Relaxation rate of a birth–death process with self-repressed production

A count n = 0, 1, 2, … rises by one at rate b(n) = 16n/(n + 2) + 40/(n + 4) (saturating self-activation + self-repressed production) and falls by one at rate d(n) = 2n (decay). Bound the generator's gap Δ, with no cut-off on n.

Bounds are rounded outwards (lower ones down, upper ones up), and the constant B in Hardy's inequality is rounded up. Percentages come from the printed bounds.

For any observable f, the differences f(n+1) − f(n) decay under a tridiagonal matrix whose row n is −d(n), a(n) = b(n) + d(n+1), −b(n+1). Constants drop out, so its lowest level is Δ. A positive trial vector with successive ratios v(n) gives Chen's Barta-type bound Δ ≥ inf κ(n), κ = a(n) − d(n)/v(n−1) − b(n+1)v(n).
With v = 1, κ = (2n⁴ + 28n³ + 150n² + 220n − 160)/[(n + 5)(n + 3)(n + 4)(n + 2)], and runs −4/3, 2/3, 1.35, 1.65, 113/63, 118/63, …. Its least value is at n = 0, and gives no bound.

From π(n+1)/π(n) = b(n)/d(n+1), the equilibrium π runs 0.00074, 0.0037, 0.0123, 0.0301, 0.0576, 0.0903, 0.1194, 0.1365, 0.1372, 0.1229, 0.0994, 0.0731, 0.0494, 0.0308, 0.0178, 0.0096, 0.0049, 0.0023, …, with median 8. Hardy's inequality gives Δ ≥ 1/(4B), where B is the largest product of a tail's probability and the resistance Σ1/(πb) between it and the median. From the unrounded π, the largest on each side are 0.1948 × 1.677 for n ≤ 5 and 0.1898 × 1.576 for n ≥ 11. So Δ ≥ 1/(4 × 0.327) ≥ 0.764.

To force κ ≥ x, take p(n) = b(n+1)v(n) from the pivots p(n) = a(n) − x − b(n)d(n)/p(n−1). Long values of b, d and a are shown to five digits, but used unrounded:
n | b | d | a | p at x = 1.91, rounded down | at 1.93, up
0 | 10 | 0 | 12 | 10.09 | 10.07
1 | 40/3 | 2 | 52/3 | 12.78 | 12.76
2 | 44/3 | 4 | 62/3 | 14.16 | 14.14
3 | 536/35 | 6 | 816/35 | 14.91 | 14.89
4 | 47/3 | 8 | 77/3 | 15.35 | 15.32
5 | 1000/63 | 10 | 1756/63 | 15.62 | 15.59
6 | 16 | 12 | 30 | 15.79 | 15.76
7 | 1592/99 | 14 | 3176/99 | 15.91 | 15.87
8 | 242/15 | 16 | 512/15 | 15.99 | 15.94
9 | 2312/143 | 18 | 5172/143 | 16.05 | 15.99
10 | 340/21 | 20 | 802/21 | 16.1 | 16.01
11 | 632/39 | 22 | 1568/39 | 16.15 | 16.01
12 | 227/14 | 24 | 591/14 | 16.2 | 15.98
13 | 4136/255 | 26 | 44.220 | 16.27 | 15.9
14 | 146/9 | 28 | 416/9 | – | 15.73
15 | 5240/323 | 30 | 48.223 | – | 15.36
16 | 146/9 | 32 | 452/9 | – | 14.5
17 | 6472/399 | 34 | 52.221 | – | 12.26
18 | 892/55 | 36 | 2982/55 | – | 4.666
19 | 7832/483 | 38 | 56.215 | – | −77.77
As p(13) ≥ b(14), continue with v = 1. Then κ(14 + j) − 1.91 ≥ (9j⁴ + 630j³ + 17315j² + 205750j + 830816)/[100(j + 17)(j + 16)(j + 18)(j + 19)] ≥ 0, so Δ ≥ 1.91. The pivot −77.77 shows that a finite block has a level at or below 1.93, so Δ ≤ 1.93.

The same two tests, with x optimized:
pivots kept | tail v | Δ ≥ | Δ ≤ | width over the best upper bound | seconds
4 | 1 | 1.44 | 6.24 | 250% | 0.2
7 | 1 | 1.80 | 4.10 | 120% | 0.2
11 | 1 | 1.903 | 2.57 | 35% | 0.2
15 | 1 | 1.9181 | 2.03 | 5.8% | 0.2
19 | 1 | 1.91948 | 1.9272 | 0.40% | 0.2
22 | 1 | 1.91953 | 1.92011 | 0.030% | 0.2
26 | 1 | 1.91953 | 1.91955 | 0.0010% | 0.2

So 1.91953 ≤ Δ ≤ 1.91955, a width of 0.0010% of the upper bound. Hardy reaches 40% of that bound. The test function n has ⟨b⟩/Var n ≈ 16.0/8.33, about 1.00 times that bound (uncertified).